# Squares built from the electrons' equations of motion: some out-of-plane π electrons of NiH(CO)₂⁻ with its Ni–H bond stretched to 2.40 Å

NiH(CO)₂⁻, trigonal planar at the metal, with its Ni–H bond stretched from 1.52 to 2.40 Å. Bond lengths in Å: C3–O4, C5–O6 1.15. We keep 4 electrons in 4 atom-centred combinations of RHF/def2-SVP orbitals, and freeze the other 54. They are 1 = p(C3), 2 = p(O4), 3 = p(C5), 4 = p(O6). Only the Coulomb integrals (pp|qq) are kept, and the mean field of the others is included in h.

H = Σ h_pq E_pq + ½ Σ (pq|rs) (E_pq E_rs − δ_qr E_ps), where E_pq = a†_p↑ a_q↑ + a†_p↓ a_q↓. It is defined by these rounded integrals, in units of 10 millihartree, with h_pq = h_qp and (pq|rs) = (qp|rs) = (rs|pq). Any others are zero.
h11 = −86, h22 = −128, h33 = −86, h44 = −128, h12 = −19, h13 = −2, h14 = 1, h23 = 1, h34 = −19
(11|11) = 63, (11|22) = 39, (11|33) = 18, (11|44) = 13, (22|22) = 82, (22|33) = 13, (22|44) = 11, (33|33) = 63, (33|44) = 39, (44|44) = 82

Proved bounds are rounded outwards, and the gaps between them come from the printed numbers. Means, estimates and other approximate numbers below are rounded one at a time, so a list of them can miss its exact total in the last digit, and one that shows as zero may just be small. The bounds and gains that are used to compare choices come from unrounded coefficients, so a proof with rounded ones can differ from them. Choices that are combined are tuned again together, so their gains do not simply add.

The aim is to bound the lowest energy E of 4 electrons from below, with one pair of squares for each spin orbital. Write a1 = a_1↑, s1↓ = 2 a†_1↓ a_1↓ − 1, z1 = E_11 − 1, T12 = E_12 + E_21 and |A|² = A†A. In these terms,
H = −295 + 15.5 z1 − 24 z2 + 15.5 z3 − 24 z4 − 19 T12 − 2 T13 + T14 + T23 − 19 T34 + 31.5 z1² + 41 z2² + 31.5 z3² + 41 z4² + 39 z1 z2 + 18 z1 z3 + 13 z1 z4 + 13 z2 z3 + 11 z2 z4 + 39 z3 z4

## A trial state

For an upper bound use a Gutzwiller state ψ. Start from the determinant with these molecular orbitals, given as unnormalized combinations of orbitals 1 to 4:
two electrons in each of (9, 20, 0, 0) and (0, 0, 9, 20)
Expand it in occupations of the original orbitals, and multiply each term by g_p for every doubly occupied p, with g = (0.8, 0.6, 0.8, 0.6).
Summing exactly over its determinants gives, after rounding,
⟨z⟩ ≈ (−0.42, 0.42, −0.42, 0.42), with the variances (0.31, 0.31, 0.31, 0.31)
⟨T12⟩ ≈ 1.73, ⟨T13⟩ ≈ 0.00, ⟨T14⟩ ≈ 0.00, ⟨T23⟩ ≈ 0.00, ⟨T34⟩ ≈ 1.73
and E ≤ −360.95.

## The squares

The commutator [a_p, H] is a sum of hops h_pq a_q, plus a_p times the potential of the other electrons. Take an operator of that form, with adjustable coefficients:
B_p = (φ_p + Δ_p s_p↓) a_p + Σ f_pq a_q, with φ_p = v_p + Σ Λ_pq z_q, and both sums over q ≠ p.
If B_p were exactly [a_p, H − μN], and removing an electron from p and adding one to it each cost a sharp energy w, measured from the chemical potential μ, then w a_p + B_p and w a_p† − B_p† would both annihilate the ground state. Scaling w and B_p together only changes the weight of their squares, so our w needn't be that energy. So let G_p be (|w a_p + B_p|² + |w a_p† − B_p†|²)/4w, plus the same with the spins exchanged. Its terms with six fermion operators cancel, and expanding gives
G_p = w/2 + ½ Σ f_pq (1 − Λ_pq/2w) T_pq + Δ_p (2 z_p² − 1) + (1 + Δ_p/w) φ_p z_p + (Σ f_pq² + Δ_p² + φ_p²)/2w ≥ 0.
We allow an f_pq only where h_pq isn't zero. Then f_pq + f_qp ≈ 2 h_pq would pay for a whole hop, though it is usually best to pay for only part. Each Δ_p takes 2 Δ_p z_p² out of the repulsion, and the constant is least when w² ≈ Σ f_pq² + Δ_p² + v_p². Whatever hopping is left over can still be bounded by filling levels, and whatever repulsion is left over can be dropped, so long as it stays positive.

## Using only each orbital's own repulsion

Begin with every Λ = 0. For charges that add up to zero, the repulsion is at least about 14.47 Σ z², so equal Δ could be at most about 7.2. Tuning all the coefficients numerically, and keeping the best of five attempts after rounding, gives
w1 = 13.5, B1 = (8.1 + 4.7 s1↓) a1 − 11.2 a2 − 1.2 a3 + 0.2 a4
w2 = 30.4, B2 = (−18.4 + 11.1 s2↓) a2 − 25.4 a1 + 0.4 a3
w3 = 13.5, B3 = (8.1 + 4.7 s3↓) a3 − 1.2 a1 + 0.2 a2 − 11.2 a4
w4 = 30.4, B4 = (−18.4 + 11.1 s4↓) a4 + 0.4 a1 − 25.4 a3

Expanded and rounded, without the terms that round to zero, these give
G1 ≈ 10 + 10.9 z1 − 5.6 T12 − 0.6 T13 + 0.1 T14 + 9.4 z1²
G2 ≈ 22.3 − 25.1 z2 − 12.7 T12 + 0.2 T23 + 22.2 z2²
G3 ≈ 10 + 10.9 z3 − 0.6 T13 + 0.1 T23 − 5.6 T34 + 9.4 z3²
G4 ≈ 22.3 − 25.1 z4 + 0.2 T14 − 12.7 T34 + 22.2 z4²

What the unrounded G leave is
H − Σ G ≈ −359.6 + 4.6 z1 + 1.1 z2 + 4.6 z3 + 1.1 z4 − 0.7 T12 − 0.8 T13 + 0.7 T14 + 0.7 T23 − 0.7 T34 + 22.1 z1² + 18.8 z2² + 22.1 z3² + 18.8 z4² + 39 z1 z2 + 18 z1 z3 + 13 z1 z4 + 13 z2 z3 + 11 z2 z4 + 39 z3 z4
Exact elimination shows that its quadratic part W(z), before rounding, is nonnegative for charges that add up to zero, so we can drop the square W(z − m), with the tuned centre m = (−0.39, 0.39, −0.39, 0.39), which has the same sum as z. With the unrounded coefficients, that leaves a constant of at least −361.44 and a matrix of terms in the E_pq whose eigenvalues, rounded down, are −1.02, −0.21, −0.2 and 2.21. Filling the lowest gives E ≥ −361.44 − 2·1.02 − 2·0.21 = −363.9.

The lower bound is at most 2.95 below the upper bound. Evaluating each nonnegative part in ψ shows where that slack lies.

| part | slack |
| --- | --- |
| G1 | 0.27 |
| G2 | 0.54 |
| G3 | 0.27 |
| G4 | 0.54 |
| the dropped square W(z − m) | 1.19 |
| the one-electron part, above its minimum | 0.14 |

## Adding the other orbitals' charges

The Δ are limited by the patterns of charges on which W nearly vanishes, and it is smallest on about (1.0, −1.0, −1.0, 1.0). These squares make each charge fluctuate, but say nothing about how different charges are correlated, so the bound acts as if they fluctuated together in the cheapest way. A term Λ_pq lets G_p limit the covariance of z_p and z_q, so it should help most where the covariance that the bound assumes is furthest from that in ψ. The table has every pair. The last column is the gain from allowing that pair's two Λ (computed, allowing several squares for each orbital, and not proved).

| pair | covariance that the bound assumes | in ψ | gain |
| --- | --- | --- | --- |
| 1–2 | −0.26 | −0.31 | 0.06 |
| 1–3 | −0.26 | 0.00 | 0.74 |
| 1–4 | 0.26 | 0.00 | 0.75 |
| 2–3 | 0.26 | 0.00 | 0.75 |
| 2–4 | −0.25 | 0.00 | 0.75 |
| 3–4 | −0.26 | −0.31 | 0.06 |

A pair can help with others though not alone, so we start from all those in the table, and leave out each in turn, smallest gain first, if 90% of their combined gain remains. With several squares still allowed, all the pairs in the table would together gain about 0.83, and 1–4 and 2–3 alone give 0.76 of that. Tuning again as before, with just one G for each orbital, gives
w1 = 14.2, B1 = (8.8 + 5.2 s1↓ − 0.4 z4) a1 − 11.7 a2 − 1.2 a3 + 0.2 a4
w2 = 30.2, B2 = (−18.9 + 11.4 s2↓ − 0.7 z3) a2 − 25.1 a1 + 0.5 a3
w3 = 14.2, B3 = (8.8 + 5.2 s3↓ − 0.4 z2) a3 − 1.2 a1 + 0.2 a2 − 11.7 a4
w4 = 30.2, B4 = (−18.9 + 11.4 s4↓ − 0.7 z1) a4 + 0.5 a1 − 25.1 a3

Expanded and rounded, without the terms that round to zero, these give
G1 ≈ 10.5 + 12 z1 − 0.2 z4 − 5.9 T12 − 0.6 T13 + 0.1 T14 + 10.4 z1² − 0.5 z1 z4
G2 ≈ 22.2 − 26 z2 + 0.4 z3 − 12.6 T12 + 0.3 T23 + 22.8 z2² − z2 z3
G3 ≈ 10.5 − 0.2 z2 + 12 z3 − 0.6 T13 + 0.1 T23 − 5.9 T34 + 10.4 z3² − 0.5 z2 z3
G4 ≈ 22.2 + 0.4 z1 − 26 z4 + 0.3 T14 − 12.6 T34 + 22.8 z4² − z1 z4

What the unrounded G leave is
H − Σ G ≈ −360.3 + 3 z1 + 2.3 z2 + 3 z3 + 2.3 z4 − 0.6 T12 − 0.8 T13 + 0.6 T14 + 0.6 T23 − 0.6 T34 + 21.1 z1² + 18.2 z2² + 21.1 z3² + 18.2 z4² + 39 z1 z2 + 18 z1 z3 + 14.5 z1 z4 + 14.5 z2 z3 + 11 z2 z4 + 39 z3 z4
Exact elimination shows that its quadratic part W(z), before rounding, is nonnegative for charges that add up to zero, so we can drop the square W(z − m), with the tuned centre m = (−0.02, 0.02, −0.02, 0.02), which has the same sum as z. With the unrounded coefficients, that leaves a constant of at least −370.44 and a matrix of terms in the E_pq whose eigenvalues, rounded down, are 1.46, 2.07, 2.18 and 4.39. Filling the lowest gives E ≥ −370.44 + 2·1.46 + 2·2.07 = −363.38.

The lower bound is at most 2.43 below the upper bound. Evaluating each nonnegative part in ψ shows where that slack lies.

| part | slack |
| --- | --- |
| G1 | 0.31 |
| G2 | 0.58 |
| G3 | 0.31 |
| G4 | 0.58 |
| the dropped square W(z − m) | 0.27 |
| the one-electron part, above its minimum | 0.37 |
| rounding of the total and of the rows above | 0.01 |

## Result

So −363.38 ≤ E ≤ −360.95 is proved for this Hamiltonian. The window is 2.43 wide (about 24 millihartree). Diagonalizing in floating point gives E ≈ −360.99, which isn't part of the proof.

# The same method for the out-of-plane π electrons of propadienone with its C1–C2 bond stretched to 2.45 Å

Propadienone (C₃H₂O, SMILES C=C=C=O, with its heavy atoms numbered from the left), with its C1–C2 bond stretched from 1.31 to 2.45 Å. Bond lengths in Å: C2–C3 1.27; C3–O 1.17. We keep 4 electrons in 4 atom-centred combinations of RHF/6-31G* orbitals, and freeze the other 24. They are 1 = p(C1), 2 = p(C2), 3 = p(C3), 4 = p(O). Only the Coulomb integrals (pp|qq) are kept, and the mean field of the others is included in h.

H = Σ h_pq E_pq + ½ Σ (pq|rs) (E_pq E_rs − δ_qr E_ps), where E_pq = a†_p↑ a_q↑ + a†_p↓ a_q↓. It is defined by these rounded integrals, in units of 10 millihartree, with h_pq = h_qp and (pq|rs) = (qp|rs) = (rs|pq). Any others are zero.
h11 = −85, h22 = −105, h33 = −129, h44 = −154, h12 = −3, h13 = 1, h23 = −17, h24 = 4, h34 = −19
(11|11) = 57, (11|22) = 21, (11|33) = 14, (11|44) = 11, (22|22) = 60, (22|33) = 34, (22|44) = 21, (33|33) = 66, (33|44) = 39, (44|44) = 82

The aim is to bound the lowest energy E of 4 electrons from below, with one pair of squares for each spin orbital. Write a1 = a_1↑, s1↓ = 2 a†_1↓ a_1↓ − 1, z1 = E_11 − 1, T12 = E_12 + E_21 and |A|² = A†A. In these terms,
H = −333 − 10.5 z1 + z2 − 9 z3 − 42 z4 − 3 T12 + T13 − 17 T23 + 4 T24 − 19 T34 + 28.5 z1² + 30 z2² + 33 z3² + 41 z4² + 21 z1 z2 + 14 z1 z3 + 11 z1 z4 + 34 z2 z3 + 21 z2 z4 + 39 z3 z4

## A trial state

For an upper bound use a Gutzwiller state ψ. Start from the determinant with these molecular orbitals, given as unnormalized combinations of orbitals 1 to 4:
two electrons in each of (−6, 3, 9, 20) and (20, 6, 5, 4)
Expand it in occupations of the original orbitals, and multiply each term by g_p for every doubly occupied p, with g = (0.05, 0.6, 0.95, 0.5).
Summing exactly over its determinants gives, after rounding,
⟨z⟩ ≈ (0.00, −0.17, −0.19, 0.36), with the variances (0.04, 0.20, 0.40, 0.30)
⟨T12⟩ ≈ 0.61, ⟨T13⟩ ≈ 0.21, ⟨T23⟩ ≈ 0.97, ⟨T24⟩ ≈ −0.08, ⟨T34⟩ ≈ 1.54
and E ≤ −373.16.

## Using only each orbital's own repulsion

Begin with every Λ = 0. For charges that add up to zero, the repulsion is at least about 12.1 Σ z², so equal Δ could be at most about 6.1. Tuning all the coefficients numerically, and keeping the best of five attempts after rounding, gives
w1 = 1, B1 = (0.1 + 0.9 s1↓) a1 − 0.3 a2 − 0.1 a3
w2 = 12.9, B2 = (4.8 + 8.8 s2↓) a2 − 4.4 a1 − 8.1 a3 + 0.6 a4
w3 = 8.5, B3 = (1.1 + 2.7 s3↓) a3 − 0.5 a1 − 5.3 a2 − 6 a4
w4 = 21.2, B4 = (−13.8 + 13.7 s4↓) a4 + a2 − 14.8 a3

Expanded and rounded, without the terms that round to zero, these give
G1 ≈ 0.1 + 0.2 z1 − 0.2 T12 − 0.1 T13 + 1.8 z1²
G2 ≈ 4.9 + 8.1 z2 − 2.2 T12 − 4.1 T23 + 0.3 T24 + 17.6 z2²
G3 ≈ 5.8 + 1.4 z3 − 0.3 T13 − 2.7 T23 − 3 T34 + 5.4 z3²
G4 ≈ 11 − 22.7 z4 + 0.5 T24 − 7.4 T34 + 27.4 z4²

What the unrounded G leave is
H − Σ G ≈ −354.8 − 10.7 z1 − 7.1 z2 − 10.4 z3 − 19.3 z4 − 0.7 T12 + 1.3 T13 − 10.3 T23 + 3.2 T24 − 8.6 T34 + 26.7 z1² + 12.4 z2² + 27.6 z3² + 13.6 z4² + 21 z1 z2 + 14 z1 z3 + 11 z1 z4 + 34 z2 z3 + 21 z2 z4 + 39 z3 z4
Exact elimination shows that its quadratic part W(z), before rounding, is nonnegative for charges that add up to zero, so we can drop the square W(z − m), with the tuned centre m = (−0.09, −0.17, −0.1, 0.36), which has the same sum as z. With the unrounded coefficients, that leaves a constant of at least −302.91 and a matrix of terms in the E_pq whose eigenvalues, rounded down, are −23.94, −16.56, −16.54 and 4.57. Filling the lowest gives E ≥ −302.91 − 2·23.94 − 2·16.56 = −383.91.

The lower bound is at most 10.75 below the upper bound.

| part | slack |
| --- | --- |
| G1 | 0.03 |
| G2 | 2.25 |
| G3 | 0.66 |
| G4 | 3.27 |
| the dropped square W(z − m) | 2.86 |
| the one-electron part, above its minimum | 1.68 |

## Adding the other orbitals' charges

The Δ are limited by the patterns of charges on which W nearly vanishes, and it is smallest on about (0.3, −0.7, 1.0, −0.7). The table has every pair. The last column is the gain from allowing that pair's two Λ (computed, allowing several squares for each orbital, and not proved).

| pair | covariance that the bound assumes | in ψ | gain |
| --- | --- | --- | --- |
| 1–2 | −0.08 | −0.02 | 0.79 |
| 1–3 | 0.12 | −0.01 | 0.99 |
| 1–4 | −0.08 | −0.01 | 0.67 |
| 2–3 | −0.23 | −0.14 | 0.83 |
| 2–4 | 0.15 | −0.04 | 1.27 |
| 3–4 | −0.22 | −0.25 | 1.03 |

A pair can help with others though not alone, so we start from all those in the table, and leave out each in turn, smallest gain first, if 90% of their combined gain remains. With several squares still allowed, all the pairs in the table would together gain about 1.63, and 2–4 and 3–4 alone give 1.60 of that. Tuning again as before, with just one G for each orbital, gives
w1 = 14.5, B1 = (1.9 + 14.1 s1↓) a1 − 3.5 a2 − 0.1 a3
w2 = 5.9, B2 = (3.3 + 4.3 s2↓ − 1.8 z4) a2 − 1.4 a1 − 3.6 a3 + 0.4 a4
w3 = 22.8, B3 = (0.4 + 9.4 s3↓ + 6.9 z4) a3 − 0.1 a1 − 13.9 a2 − 13.5 a4
w4 = 21.9, B4 = (−15.9 + 14.4 s4↓ − 4.5 z2 + 2.8 z3) a4 + 1.4 a2 − 14.3 a3

Expanded and rounded, without the terms that round to zero, these give
G1 ≈ 0.6 + 3.7 z1 − 1.8 T12 − 0.1 T13 + 28.2 z1²
G2 ≈ 2.4 + 5.7 z2 − z4 − 0.7 T12 − 1.8 T23 + 0.2 T24 + 8.6 z2² + 0.3 z4² − 3.1 z2 z4
G3 ≈ 12.2 + 0.6 z3 + 0.1 z4 − 0.1 T13 − 7 T23 − 5.7 T34 + 18.8 z3² + z4² + 9.7 z3 z4
G4 ≈ 11.8 + 3.3 z2 − 2 z3 − 26.4 z4 + 0.8 T24 − 6.7 T34 + 0.5 z2² + 0.2 z3² + 28.8 z4² − 0.6 z2 z3 − 7.5 z2 z4 + 4.6 z3 z4

What the unrounded G leave is
H − Σ G ≈ −359.9 − 14.2 z1 − 8 z2 − 7.5 z3 − 14.8 z4 − 0.6 T12 + 1.1 T13 − 8.3 T23 + 3 T24 − 6.6 T34 + 0.3 z1² + 20.9 z2² + 14 z3² + 10.9 z4² + 21 z1 z2 + 14 z1 z3 + 11 z1 z4 + 34.6 z2 z3 + 31.6 z2 z4 + 24.6 z3 z4
Exact elimination shows that its quadratic part W(z), before rounding, is nonnegative for charges that add up to zero, so we can drop the square W(z − m), with the tuned centre m = (−0.32, −0.04, −0.05, 0.41), which has the same sum as z. With the unrounded coefficients, that leaves a constant of at least −326.77 and a matrix of terms in the E_pq whose eigenvalues, rounded down, are −16.26, −11.49, −11.48 and 6.03. Filling the lowest gives E ≥ −326.77 − 2·16.26 − 2·11.49 = −382.27.

The lower bound is at most 9.11 below the upper bound.

| part | slack |
| --- | --- |
| G1 | 0.53 |
| G2 | 1.32 |
| G3 | 2.03 |
| G4 | 3.74 |
| the dropped square W(z − m) | 0.16 |
| the one-electron part, above its minimum | 1.32 |
| rounding of the total and of the rows above | 0.01 |

## Result

So −382.27 ≤ E ≤ −373.16 is proved for this Hamiltonian. The window is 9.11 wide (about 91 millihartree). Diagonalizing in floating point gives E ≈ −373.55, which isn't part of the proof.

# The same method for the out-of-plane π electrons of the radical O=C=N[S]

The radical CNOS (SMILES O=C=N[S]). Bond lengths in Å: O–C 1.16; C–N 1.19. We keep 5 electrons in 4 atom-centred combinations of ROHF/6-31G orbitals of the doublet, and freeze the other 32. They are 1 = p(O), 2 = p(C), 3 = p(N), 4 = p(S). Only the Coulomb integrals (pp|qq) are kept, and the mean field of the others is included in h.

H = Σ h_pq E_pq + ½ Σ (pq|rs) (E_pq E_rs − δ_qr E_ps), where E_pq = a†_p↑ a_q↑ + a†_p↓ a_q↓. It is defined by these rounded integrals, in units of 5 millihartree, with h_pq = h_qp and (pq|rs) = (qp|rs) = (rs|pq). Any others are zero.
h11 = −370, h22 = −349, h33 = −371, h44 = −264, h12 = −40, h13 = 9, h14 = −1, h23 = −38, h24 = 3, h34 = −21
(11|11) = 165, (11|22) = 76, (11|33) = 43, (11|44) = 26, (22|22) = 134, (22|33) = 74, (22|44) = 36, (33|33) = 146, (33|44) = 57, (44|44) = 99

The aim is to bound the lowest energy E of 5 electrons from below, with one pair of squares for each spin orbital. Write a1 = a_1↑, s1↓ = 2 a†_1↓ a_1↓ − 1, z1 = E_11 − 1, T12 = E_12 + E_21 and |A|² = A†A. In these terms,
H = −1042 − 142.5 z1 − 96 z2 − 124 z3 − 95.5 z4 − 40 T12 + 9 T13 − T14 − 38 T23 + 3 T24 − 21 T34 + 82.5 z1² + 67 z2² + 73 z3² + 49.5 z4² + 76 z1 z2 + 43 z1 z3 + 26 z1 z4 + 74 z2 z3 + 36 z2 z4 + 57 z3 z4

## A trial state

For an upper bound use a Gutzwiller state ψ. Start from the determinant with these molecular orbitals, given as unnormalized combinations of orbitals 1 to 4:
two electrons in each of (50, 19, −3, −7) and (−1, 10, 25, 13)
one up electron in (11, −14, −20, 50)
Expand it in occupations of the original orbitals, and multiply each term by g_p for every doubly occupied p, with g = (0.55, 0.9, 0.65, 0.55).
Summing exactly over its determinants gives, after rounding,
⟨z⟩ ≈ (0.54, −0.13, 0.47, 0.12), with the variances (0.29, 0.42, 0.33, 0.13)
⟨T12⟩ ≈ 1.38, ⟨T13⟩ ≈ −0.72, ⟨T14⟩ ≈ −0.16, ⟨T23⟩ ≈ 1.29, ⟨T24⟩ ≈ −0.03, ⟨T34⟩ ≈ 0.72
and E ≤ −1210.68.

## Using only each orbital's own repulsion

Begin with every Λ = 0. For charges that add up to zero, the repulsion is at least about 26.2 Σ z², so equal Δ could be at most about 13.1. Tuning all the coefficients numerically, and keeping the best of five attempts after rounding, gives
w1 = 56.4, B1 = (−40.8 + 30.5 s1↓) a1 − 39.1 a2 + 12.8 a3 + 7.7 a4
w2 = 10.5, B2 = (1.3 + 3.1 s2↓) a2 − 7.3 a1 − 6.6 a3 + 1.8 a4
w3 = 53, B3 = (−23.7 + 21 s3↓) a3 + 12.1 a1 − 33.2 a2 − 29.6 a4
w4 = 2, B4 = (−1 + 1.4 s4↓) a4 + 0.3 a1 + 0.3 a2 − 1.1 a3

Expanded and rounded, without the terms that round to zero, these give
G1 ≈ 36.2 − 62.9 z1 − 19.6 T12 + 6.4 T13 + 3.9 T14 + 61 z1²
G2 ≈ 7.5 + 1.7 z2 − 3.7 T12 − 3.3 T23 + 0.9 T24 + 6.2 z2²
G3 ≈ 35 − 33.1 z3 + 6.1 T13 − 16.6 T23 − 14.8 T34 + 42 z3²
G4 ≈ 0.7 − 1.7 z4 + 0.2 T14 + 0.2 T24 − 0.6 T34 + 2.8 z4²

What the unrounded G leave is
H − Σ G ≈ −1121.4 − 79.6 z1 − 97.7 z2 − 90.9 z3 − 93.8 z4 − 16.8 T12 − 3.5 T13 − 5 T14 − 18.1 T23 + 2 T24 − 5.7 T34 + 21.5 z1² + 60.8 z2² + 31 z3² + 46.7 z4² + 76 z1 z2 + 43 z1 z3 + 26 z1 z4 + 74 z2 z3 + 36 z2 z4 + 57 z3 z4
Exact elimination shows that its quadratic part W(z), before rounding, is nonnegative for charges that add up to zero, so we can drop the square W(z − m), with the tuned centre m = (0.47, −0.09, 0.31, 0.31), which has the same sum as z. With the unrounded coefficients, that leaves a constant of at least −980.99 and a matrix of terms in the E_pq whose eigenvalues, rounded down, are −68.13, −39.4, −39.37 and −15.47. Filling the lowest gives E ≥ −980.99 − 2·68.13 − 2·39.4 − 39.37 = −1235.42.

The lower bound is at most 24.74 below the upper bound.

| part | slack |
| --- | --- |
| G1 | 5.44 |
| G2 | 0.63 |
| G3 | 6.01 |
| G4 | 0.46 |
| the dropped square W(z − m) | 10.28 |
| the one-electron part, above its minimum | 1.92 |

## Adding the other orbitals' charges

The Δ are limited by the patterns of charges on which W nearly vanishes, and it is smallest on about (−0.7, 1.0, −0.9, 0.6). The table has every pair. The last column is the gain from allowing that pair's two Λ (computed, allowing several squares for each orbital, and not proved).

| pair | covariance that the bound assumes | in ψ | gain |
| --- | --- | --- | --- |
| 1–2 | −0.25 | −0.21 | 2.76 |
| 1–3 | 0.22 | −0.06 | 4.09 |
| 1–4 | −0.15 | −0.02 | 2.35 |
| 2–3 | −0.31 | −0.19 | 2.94 |
| 2–4 | 0.21 | −0.03 | 3.84 |
| 3–4 | −0.18 | −0.08 | 2.47 |

A pair can help with others though not alone, so we start from all those in the table, and leave out each in turn, smallest gain first, if 90% of their combined gain remains. With several squares still allowed, all the pairs in the table would together gain about 5.97, and 1–3 and 2–3 alone give 5.50 of that. Tuning again as before, with just one G for each orbital, gives
w1 = 46, B1 = (−32.8 + 23.3 s1↓ − 5 z3) a1 − 32.1 a2 + 12.1 a3 + 4.2 a4
w2 = 38.3, B2 = (4.4 + 12.9 s2↓ + 4 z3) a2 − 26.7 a1 − 22.3 a3 + 5.1 a4
w3 = 27.1, B3 = (−1.4 + 8.1 s3↓ − 23.9 z1 − 17.6 z2) a3 + 9.7 a1 − 22.1 a2 − 14.8 a4
w4 = 30.2, B4 = (−15.9 + 24.3 s4↓) a4 + 2.8 a1 + 4 a2 − 16.5 a3

Expanded and rounded, without the terms that round to zero, these give
G1 ≈ 30.3 − 49.4 z1 + 3.6 z3 − 16.1 T12 + 6.4 T13 + 2.1 T14 + 46.6 z1² + 0.3 z3² − 7.5 z1 z3
G2 ≈ 24.8 + 5.9 z2 + 0.5 z3 − 13.4 T12 − 10.6 T23 + 2.6 T24 + 25.8 z2² + 0.2 z3² + 5.3 z2 z3
G3 ≈ 21.5 + 1.2 z1 + 0.9 z2 − 1.8 z3 + 7 T13 − 14.6 T23 − 7.4 T34 + 10.5 z1² + 5.7 z2² + 16.2 z3² + 15.5 z1 z2 − 31 z1 z3 − 22.9 z2 z3
G4 ≈ 9.7 − 28.7 z4 + 1.4 T14 + 2 T24 − 8.3 T34 + 48.6 z4²

What the unrounded G leave is
H − Σ G ≈ −1128.2 − 94.3 z1 − 102.8 z2 − 126.2 z3 − 66.8 z4 − 10.6 T12 − 4.4 T13 − 4.5 T14 − 12.8 T23 − 1.6 T24 − 5.4 T34 + 25.4 z1² + 35.5 z2² + 56.3 z3² + 0.9 z4² + 60.5 z1 z2 + 81.6 z1 z3 + 26 z1 z4 + 91.5 z2 z3 + 36 z2 z4 + 57 z3 z4
Exact elimination shows that its quadratic part W(z), before rounding, is nonnegative for charges that add up to zero, so we can drop the square W(z − m), with the tuned centre m = (0.34, −0.06, 0.26, 0.46), which has the same sum as z. With the unrounded coefficients, that leaves a constant of at least −963.14 and a matrix of terms in the E_pq whose eigenvalues, rounded down, are −67.92, −43.66, −43.59 and −31.45. Filling the lowest gives E ≥ −963.14 − 2·67.92 − 2·43.66 − 43.59 = −1229.89.

The lower bound is at most 19.21 below the upper bound.

| part | slack |
| --- | --- |
| G1 | 3.87 |
| G2 | 2.21 |
| G3 | 4.69 |
| G4 | 6.93 |
| the dropped square W(z − m) | 0.20 |
| the one-electron part, above its minimum | 1.31 |

## Result

So −1229.89 ≤ E ≤ −1210.68 is proved for this Hamiltonian. The window is 19.21 wide (about 96 millihartree). Diagonalizing in floating point gives E ≈ −1211.04, which isn't part of the proof.